He⁺ in a spherical cavity with a screening cloud and a Neumann wall: local-energy bounds

In atomic units, H = −½∇² − 2/r + 0.3 − 0.004r² acts in the 3D continuum region r < 5, with ∂ψ/∂r = 0 at r = 5. The terms after the first two are the potential of a uniform cloud of charge −1 that fills the ball. Bound E, the lowest level with ℓ = 1, from both sides. Levels are counted within that sector.

Bounds are rounded outwards (lower ones down, upper ones up). Gaps come from the printed numbers.

Put r = 5x and write the radial function as r f(x). On 0 < x < 1,
  Hf = [−x f″ − 4f′ − (20 − 15x + 5x³)f]/(50x).
The boundary condition is f′(1) = −f(1). If f > 0 inside, E lies between the extremes of the local energy e = Hf/f (Barta). For e to stay finite, f needs f′(0) = −5f(0) (the cusp).

For f = a₀ + a₁x + a₂x² that means 5a₀ + a₁ = 0 and a₀ + 2a₁ + 3a₂ = 0, so f = 1 − 5x + 3x². It has a zero between 0 and 1/2, since f(1/2) = −3/4, and gives no bound.

Degree 7 allows:
  f = 37 − 185x + 470x² − 757x³ + 808x⁴ − 553x⁵ + 219x⁶ − 38x⁷,
  f′ = −185 + 940x − 2271x² + 3232x³ − 2765x⁴ + 1314x⁵ − 266x⁶,
  f″ = 940 − 4542x + 9696x² − 11060x³ + 6570x⁴ − 1596x⁵,
  50x·Hf = −445x + 1451x² − 619x³ − 4470x⁴ + 9004x⁵ − 6230x⁶ + 5x⁷ + 2195x⁸ − 1095x⁹ + 190x¹⁰,
  e = (−445 + 1451x − 619x² − 4470x³ + 9004x⁴ − 6230x⁵ + 5x⁶ + 2195x⁷ − 1095x⁸ + 190x⁹)/(1850 − 9250x + 23500x² − 37850x³ + 40400x⁴ − 27650x⁵ + 10950x⁶ − 1900x⁷).
Expand both polynomials in x^j(1 − x)^(9 − j):
j | numerator | denominator | ratio
0 | −445 | 1850 | −0.241
1 | −2554 | 7400 | −0.345
2 | −5031 | 16100 | −0.312
3 | −5555 | 23050 | −0.241
4 | −5629 | 21900 | −0.257
5 | −4425 | 14700 | −0.301
6 | −2064 | 7250 | −0.285
7 | −571 | 2400 | −0.238
8 | −140 | 500 | −0.280
9 | −14 | 50 | −0.280
The denominators are positive, so f has no other zero and e is a weighted mean of the ratios. Rows 1 and 7, rounded outwards, prove −0.346 ≤ E ≤ −0.237. Subdivision sharpens that to −0.295 ≤ E ≤ −0.240, with e least near x = 0.26.

The next level in the sector is Δ ≈ 0.319 higher. Polynomials fitted to flatten e about a numerical solution's energy, checked exactly, give:
degree | lower | upper | gap/Δ | seconds
4 | −0.90 | 0.05 | 3.0 | 0.006
6 | −0.319 | −0.236 | 0.26 | 0.01
8 | −0.2797 | −0.2770 | 0.0085 | 0.01
10 | −0.278391 | −0.278343 | 1.5e-4 | 0.02
13 | −0.278367394 | −0.278367368 | 8.2e-8 | 0.03

At E ≈ −0.2784 the eigenfunction's series begins 1 − 5x + 12.9x² − 22.4x³ + 29.1x⁴ − 30.1x⁵, and f/37 begins 1 − 5x + 12.7x² − 20.5x³ + 21.8x⁴ − 14.9x⁵. The printed f of degree 7 has ⟨r⟩ ≈ 3.082, against 3.039 for the eigenfunction (both uncertified). Its bounds are 0.17 Δ apart, while its mean energy is only 4.0e-4 Δ above E (from unrounded values).

Local-energy bounds on the same level with ∂ψ/∂r = −σψ at r = 5:
σ | lower | upper
0 | −0.27837 | −0.27836
0.2 | −0.25581 | −0.25580
2 | −0.21265 | −0.21264
∞ (ψ = 0) | −0.19760 | −0.19759